A moment hierarchy for spins 3/2 on an elongated square gyrobicupola

All 24 sites have spin s = 3/2. H = Σ J Sᵢ·Sⱼ over 48 bonds:
J = 1 on the path 1–2–…–8, the path 9–10–…–16, 1–8, 1–9, 1–17, 2–10, 2–17, 3–11, 3–18, 4–12, 4–18, 5–13, 5–19, 6–14, 6–19, 7–15, 7–20, 8–16, 8–20, 9–16, 9–24, 10–21, 11–21, 12–22, 13–22, 14–23, 15–23, 16–24, 17–18, 17–20, 18–19, 19–20, 21–22, 21–24, 22–23, 23–24
It has 2.8×10¹⁴ states and 16 site symmetries. Enclose its ground-state energy E₀.

Bounds are rounded outwards (lower ones down, upper ones up). Gaps and percentages come from the printed bounds.

Luttinger–Tisza. As a matrix, J + diag(μ) ⪰ 0 for μ = 3 on {1…16} and 2.75 on {17…24}. Then H + ½Σ μSᵢ² is a sum of squares, and E₀ ≥ −½Σ μ s(s+1) = −½(16×3×3.75 + 8×2.75×3.75) ≥ −131.250. With s² instead, unentangled states have ⟨H⟩ ≥ −78.750.

Or split H into solvable pieces and their symmetry images, and add up the minima. S(A) sums the spins on the sites A:
  S(17,19)·S(18,20) ≥ −3×(3 + 1) = −12; likewise S(21,23)·S(22,24)
  0.5 S₁·S(8,9) ≥ −0.5×(3/2)×(3 + 1) = −3 [16 images]
  0.5 S(1,2,17)² ≥ 0.5×(1/2)×(3/2) = 0.375 [8 images]
Pairs in several pieces get their full J: 2×0.5 = 1 on 1–8, 1–9 (and pairs equivalent by symmetry). Subtract the squares' s(s+1) terms, 12×3.75 = 45. So E₀ ≥ −2×12 − 16×3 + 8×0.375 − 45 = −114. Luttinger–Tisza's optimum would make S(17,19)·S(18,20) ≈ −15.0, below its minimum.

Matrix-product states of spin 0 keeping 10, 30, 100 and 300 multiplets (120 s) certify E₀ ≤ −86.373, −91.078, −93.003 and −93.541. From below, minimize ⟨H⟩ over moments that obey ⟨O†O⟩ ≥ 0 for O in a growing span of operators, and two commutator conditions that any ground state meets. Quadratics are Sᵢ·Sⱼ, Sᵢ×Sⱼ and the symmetric traceless tensors SᵢᵃSⱼᵇ (also with i = j). Gaps are relative to the best trial energy, −93.541:
  the identity and the 24 spins, which is Luttinger–Tisza with the best μ (24 moments, <0.1 s): E₀ ≥ −131.250, gap 40%
  + quadratics on the 48 bonds (349 moments, 0.2 s): E₀ ≥ −97.260, gap 4.0%
  + quadratics on 132 pairs within distance 2 (1494 moments, 4 s): E₀ ≥ −96.664, gap 3.3%
  + quadratics on all 276 pairs (2532 moments, 29 s): E₀ ≥ −96.336, gap 3.0%
  + ⟨[H, Sᵢ·Sⱼ×Sₖ]⟩ = 0 (2532 moments, 29 s): E₀ ≥ −96.309, gap 3.0%
  + ⟨[O†, [H, O]]⟩ ≥ 0 (2532 moments, 95 s): E₀ ≥ −95.902, gap 2.5%
So −3.9960 ≤ E₀/24 ≤ −3.8975. Entanglement gains at least −78.75 + 93.541 = 14.791, and the enclosure's width, 2.361, is 16% of that.

The quadratics gain 34.914 in reaching −96.336. That bound falls to −99.511 (9% of the gain lost) without Sᵢ·Sⱼ, falls to −117.075 (59% of the gain lost) without Sᵢ×Sⱼ and falls to −96.339 (under 1% of the gain lost) without the tensors.

Uncertified mean ⟨Sᵢ·Sⱼ⟩ in the last relaxation (trial state in brackets), for 104 of the 276 pairs:
  distance 1: −1.87 (−1.95) on 8 pairs like 1–2, −2.61 (−2.62) on 8 pairs like 1–8, −2.55 (−2.49) on 8 pairs like 1–9, −1.09 (−0.92) on 16 pairs like 1–17, −2.77 (−2.78) on 8 pairs like 17–18
  distance 2: 1.33 (1.46) on 16 pairs like 1–3, 1.81 (1.85) on 16 pairs like 1–10
  distance 3: −1.73 (−1.81) on 8 pairs like 1–4
  distance 4: 1.70 (1.78) on 8 pairs like 1–5
  distance 5: −1.59 (−1.69) on 8 pairs like 1–13
The pieces' gap of 22% arises as the trial state's unrounded correlations give S(17,19)·S(18,20) ≈ −11.14 against −12, 0.5 S₁·S(8,9) ≈ −2.55 against −3 and 0.5 S(1,2,17)² ≈ 1.8 against 0.375.

With ⟨H⟩ at most the trial energy, quadratics and commutators certify that in any ground state ⟨Sᵢ·Sⱼ⟩, averaged over the 16 pairs like 1–17, is in [−1.62, −0.58], out of [−3.75, 2.25]. Likewise S(S+1) ≤ 16.2, so the total spin is at most 3.